Building a superpotential for a wine-bottle well, one function at a time

In the continuum in three dimensions, H = −∇² + V(r) (ħ = 1, mass ½), with V(r) = −50(1 + 2r²)e^(−r²). Bound the lowest level E with ℓ = 0 and with ℓ = 1 by factorizing H. Errors are relative to the binding energy.

Bounds are rounded outwards (lower ones down, upper ones up). Errors come from the printed numbers, unless stated otherwise.

For ℓ = 0 and any φ(r), let A = d/dr − 1/r + φ. On reduced radial functions H = A†A + L, where L = V + φ′ + 2φ/r − φ², so E ≥ inf L (Barta), as A†A ≥ 0. If the solution of Au = 0 has a finite norm and energy, it gives the upper bound ⟨L⟩. Maximizing inf L is a convex problem. Of 27 candidate terms, each step adds the one that does best and can be rounded and proved in interval arithmetic, with near ties going to the shorter formula. A few of the others, picked by rank, are compared with it, using unrounded and uncertified optima. The tables give each step's bounds, L at a few radii, and the time to round and prove the lower bound. Errors are measured from the middle of the node count's interval.

1. Alone, r/√(4 + r²) leaves an error of 7.6%. Using r/(4 + r²) instead would make it 1.1 times as large, and using r e^(−0.25r²) instead would make it 1.1 times as large. With φ = 5r/√(4 + r²), L = 15/√(4 + r²) − 25r²/(4 + r²) − 5r²/(4 + r²)^(3/2) − 50e^(−r²) − 100r²e^(−r²) ≥ −57, tightest at r ≈ 0.78. Here u = r exp(−5√(4 + r²)).
2. Adding r/(0.25 + r²) removes 45% of the error. That gain would be 92% as large with r e^(−4r²), under 1% with 1/√r and under 1% with a constant. With φ = 7.4r/√(4 + r²) − 1.3r/(0.25 + r²), L = 22.2/√(4 + r²) − 3.9/(0.25 + r²) − 54.76r²/(4 + r²) + 19.24r²/((0.25 + r²)√(4 + r²)) − 7.4r²/(4 + r²)^(3/2) + 0.91r²/(0.25 + r²)² − 50e^(−r²) − 100r²e^(−r²) ≥ −55.2, tightest at r ≈ 0.76. Here u = r (0.25 + r²)^(0.65) exp(−7.4√(4 + r²)).
3. Adding 1/(2 + r) removes 18% of the error. That gain would be 77% as large with r e^(−0.5r), 13% with e^(−0.5r) and 8.7% with 1/r. With φ = 7.3r/√(4 + r²) − 5r/(0.25 + r²) + 9.6/(2 + r), φ′ = 29.2/(4 + r²)^(3/2) + 20(1 + 2r)(2r − 1)/(1 + 4r²)² − 9.6/(2 + r)² and L ≥ −54.8, tightest at r ≈ 0.38, 0.71 and 17.
4. Adding a constant removes 64% of the error. That gain would be 62% as large with r e^(−0.5r). With φ = 49r/√(4 + r²) − 2r/(0.25 + r²) + 117/(2 + r) − 56.14, φ′ = 196/(4 + r²)^(3/2) + 8(1 + 2r)(2r − 1)/(1 + 4r²)² − 117/(2 + r)² and L ≥ −53.64, tightest at r ≈ 0.31 and 0.89.
5. Adding r e^(−2r) removes 47% of the error. That gain would be 84% as large with r e^(−r²). With φ = 47r/√(4 + r²) + 1.6r/(0.25 + r²) + 111.6/(2 + r) − 54.25 − 15.9r e^(−2r), φ′ = 188/(4 + r²)^(3/2) − 6.4(1 + 2r)(2r − 1)/(1 + 4r²)² − 111.6/(2 + r)² + 15.9(2r − 1)e^(−2r) and L ≥ −53.33, tightest at r ≈ 0.28, 0.76 and 2.8.

A validated node count gives −52.985 < E < −52.984.
step | lower | error | upper | error | L(0.1) | L(0.45) | L(0.71) | L(0.97) | L(1) | time
1 | −57 | 7.6% | −51.7 | 2.4% | −43.1 | −51.4 | −56.6 | −54.7 | −53.9 | 20 ms
2 | −55.2 | 4.2% | −52.22 | 1.4% | −54.0 | −52.9 | −55.0 | −53.1 | −52.5 | 80 ms
3 | −54.8 | 3.4% | −52.33 | 1.2% | −15.6 | −54.6 | −54.7 | −52.9 | −52.4 | 0.2 s
4 | −53.64 | 1.2% | u ∉ L² | – | −36.24 | −53.02 | −53.22 | −53.52 | −53.42 | 0.2 s
5 | −53.33 | 0.65% | u ∉ L² | – | −46.36 | −53.17 | −53.30 | −52.92 | −52.78 | 0.3 s

Refitting without one term multiplies the final unrounded error by 6.5 (r/√(4 + r²)), 1.2 (r/(0.25 + r²)), 4.8 (1/(2 + r)), 4.7 (a constant) and 1.9 (r e^(−2r)). At step 3 the dual optimum (uncertified), the lowest-energy distribution that these terms can't rule out, puts probabilities 0.0771, 0.8891 and 0.0338 at r ≈ 0.380, 0.716 and 16.0. Its ⟨r⟩ ≈ 1.21 and ⟨V⟩ ≈ −58.2 compare with the true 0.712 and −57.4.

For ℓ = 1, L = V + φ′ + 4φ/r − φ².

1. Alone, r/√(4 + r²) leaves an error of 7.1%. Using r/(4 + r²) instead would make it 1.2 times as large, and using r e^(−0.25r²) instead would make it 1.2 times as large. With φ = 7r/√(4 + r²), L = 35/√(4 + r²) − 49r²/(4 + r²) − 7r²/(4 + r²)^(3/2) − 50e^(−r²) − 100r²e^(−r²) ≥ −51.3, tightest at r ≈ 0.85. Here u = r² exp(−7√(4 + r²)).
2. Adding r e^(−4r²) removes 29% of the error. That gain would be 47% as large with r e^(−2r). With φ = 7r/√(4 + r²) − 3.5r e^(−4r²), L = 35/√(4 + r²) − 49r²/(4 + r²) − 7r²/(4 + r²)^(3/2) − 50e^(−r²) − 100r²e^(−r²) − 17.5e^(−4r²) + 28r²e^(−4r²) + 49r²e^(−4r²)/√(4 + r²) − 12.25r²e^(−8r²) ≥ −50.3, tightest at r ≈ 0.87. Here u = r² exp(−7√(4 + r²) − 0.4375e^(−4r²)).
3. Adding e^(−5r) removes 25% of the error. That gain would be 92% as large with r e^(−5r). With φ = 7r/√(4 + r²) − 8r e^(−4r²) + 9e^(−5r), φ′ = 28/(4 + r²)^(3/2) + (64r² − 8)e^(−4r²) − 45e^(−5r) and L ≥ −49.7, tightest at r ≈ 0.42 and 0.89.

A validated node count gives −47.893 < E < −47.892.
step | lower | error | upper | error | L(0.3) | L(0.58) | L(0.82) | L(1) | L(1.1) | time
1 | −51.3 | 7.1% | −47.20 | 1.4% | −37.8 | −47.0 | −51.2 | −50.0 | −47.8 | 30 ms
2 | −50.3 | 5.0% | −47.28 | 1.3% | −47.2 | −47.3 | −50.1 | −49.4 | −47.4 | 60 ms
3 | −49.7 | 3.8% | −47.20 | 1.4% | −45.7 | −48.6 | −49.5 | −49.0 | −47.3 | 0.1 s

These factorizations alone put the excitation energy between 2.6 and 6.1.